Ground-state bootstrap of a circuit of four Josephson junctions on three islands

Superconducting islands 1, 2 and 3 and the ground, 0, are joined by the junctions 1–0, 1–2 (area 0.5), 1–3 (flux phase π) and 3–0 (area 0.5). A junction of the default area, 1, has capacitance C and Josephson energy 0.5, in units of e²/2C. A further capacitance C joins each of 1–2 and 2–3. H = 4nᵀc⁻¹n + V, where c is the capacitance matrix in units of C, nⱼ = −i ∂/∂φⱼ counts Cooper pairs, with no cut-off, and
  V = −0.5 cos φ₁ − 0.25 cos φ₃ + 0.5 cos(φ₁ − φ₃) − 0.25 cos(φ₁ − φ₂).
Bound the ground energy E₀ on both sides.

Bounds, including derived ones, are rounded outwards (lower ones down, upper ones up). Gaps and growth factors come from the printed numbers.

Here c = [3.5, −1.5, −1; −1.5, 2.5, −1; −1, −1, 2.5], so the charging energy is (84n₁² + 152n₁n₂ + 128n₁n₃ + 124n₂² + 160n₂n₃ + 104n₃²)/29. The ground state is invariant under (φ₁, φ₂, φ₃) → (−φ₁, −φ₂, −φ₃). For an angle θ, write i[H, θ] = 2κm with [θ, m] = i, and V′ = i[m, V]. The stationarity of m sin tθ is the recursion 2κt⟨m cos tθ m⟩ = ⟨V′ sin tθ⟩ − ½κt³⟨cos tθ⟩. For instance, at t = 1:
  θ = φ₁: κ = 84/29, m = (21n₁ + 19n₂ + 16n₃)/21, V′ = (21 sin φ₁ + 8 sin φ₃ − 5 sin(φ₁ − φ₃) + sin(φ₁ − φ₂))/42
    ⟨m cos θ m⟩ = (609 − 3528⟨cos φ₁⟩ + 29⟨cos φ₂⟩ − 145⟨cos φ₃⟩ − 609⟨cos 2φ₁⟩ − 232⟨cos(φ₁ + φ₃)⟩ + 232⟨cos(φ₁ − φ₃)⟩ + 145⟨cos(2φ₁ − φ₃)⟩ − 29⟨cos(2φ₁ − φ₂)⟩)/14112
  θ = φ₁ − φ₃: κ = 60/29, m = (5n₁ − n₂ − 10n₃)/15, V′ = (5 sin φ₁ − 5 sin φ₃ − 15 sin(φ₁ − φ₃) + 3 sin(φ₁ − φ₂))/30
    ⟨m cos θ m⟩ = (−435 + 145⟨cos φ₁⟩ + 145⟨cos φ₃⟩ − 1800⟨cos(φ₁ − φ₃)⟩ + 87⟨cos(φ₂ − φ₃)⟩ − 145⟨cos(2φ₁ − φ₃)⟩ − 145⟨cos(φ₁ − 2φ₃)⟩ + 435⟨cos(2φ₁ − 2φ₃)⟩ − 87⟨cos(2φ₁ − φ₂ − φ₃)⟩)/7200

For a real periodic F, H is the local energy ε = (H exp F)/exp F plus a positive form in the operators ∂ⱼ − ∂ⱼF. Take
  F = 0.14 cos φ₁ + 0.05 cos φ₃ − 0.19 cos(φ₁ − φ₃) + 0.11 cos(φ₁ − φ₂)
  ∂₁F = −0.14 sin φ₁ + 0.19 sin(φ₁ − φ₃) − 0.11 sin(φ₁ − φ₂)
  ∂₂F = 0.11 sin(φ₁ − φ₂)
  ∂₃F = −0.05 sin φ₃ − 0.19 sin(φ₁ − φ₃)
  ε = (−11875 − 11800 cos φ₁ − 616 cos φ₂ − 7590 cos φ₃ + 4116 cos 2φ₁ + 2240 cos(φ₁ + φ₃) + 13260 cos(φ₁ − φ₃) − 5450 cos(φ₁ − φ₂) + 2508 cos(φ₂ − φ₃) + 650 cos 2φ₃ − 2660 cos(2φ₁ − φ₃) + 616 cos(2φ₁ − φ₂) − 1900 cos(φ₁ − 2φ₃) − 440 cos(φ₁ − φ₂ + φ₃) + 440 cos(φ₁ − φ₂ − φ₃) + 5415 cos(2φ₁ − 2φ₃) − 2508 cos(2φ₁ − φ₂ − φ₃) + 1694 cos(2φ₁ − 2φ₂))/145000
A sum of squares proves ε ≥ −0.24, so E₀ ≥ −0.24.

At level L, an operator O combines products of up to L of V's exponentials, and of up to L − 1 with one nⱼ. Every state has ⟨O†O⟩ ≥ 0, and the ground state is stationary and has ⟨O†[H, O]⟩ ≥ 0 too. The least and greatest ⟨H⟩ that they allow bound E₀, by exactly checked semidefinite duals. The gap is from the lower bound to the best trial energy, relative to the energy gained from V, −E₀ ≈ 0.115.

L | operators | lower, from ⟨O†O⟩ alone | lower | upper | gap | seconds
1 | 12 | −0.2018 | −0.1311 | none | 0.14 | 0.09
2 | 62 | −0.11611 | −0.115371 | 1.6121 | 1.7×10⁻⁴ | 7

Trial states give E₀ ≤ −0.0467 (a product state) and E₀ ≤ −0.115352 (all |nⱼ| ≤ 9). The bootstrap's upper bound can't pass about 0.88, the ground energy with n shifted by (0.5, 0.5, 0.5), whose commutators are the same. With constraints left out at level 2:

restriction | lower | distance from the best trial energy grows by
no exponential multiplies an nⱼ | −0.1166 | ×66
⟨O†[H, O]⟩ ≥ 0 only at level 1, stationarity kept | −0.11603 | ×36
no product of two exponentials | −0.1168 | ×76
no new operator uses φ₁ | −0.1172 | ×97
no new operator uses φ₁ − φ₂ | −0.1169 | ×81

The constraints bound other means too. The last two columns are uncertified.

mean of | certified at level 2, with ⟨H⟩ ≤ the trial energy | an optimum of ⟨O†O⟩ ≥ 0 at level 1 | product state
cos φ₁ | [0.1467, 0.1479] | 0.24 | 0.16
cos(φ₁ − φ₂) | [0.1282, 0.1296] | 0.25 | 0.0015
cos(φ₁ − φ₃) | [−0.2118, −0.2100] | −0.33 | 0.0076
cos φ₃ | [0.0249, 0.0261] | 0.010 | 0.047
n₁² | [0.04334, 0.04376] | 0.059 | 0.013
n₁n₂ | [−0.00826, −0.00808] | −0.012 | 0 within 10⁻⁴
n₃² | [0.02436, 0.02475] | 0.034 | 0.0011

O = −0.1 sin(φ₁ − φ₃) − sin(φ₁ − φ₂) has zero mean, ⟨O[H, O]⟩ ≤ 0.979 and ⟨O²⟩ ≥ 0.499, so E₁ − E₀ ≤ 1.962 (diagonalization gives 1.870). With a flux phase of 0 on junction 1–3 instead, level 2 and a trial state put E₀ in [−0.13842, −0.13838], lower by at least 0.0230. Second-order perturbation theory gives −0.1285, which is provably too low.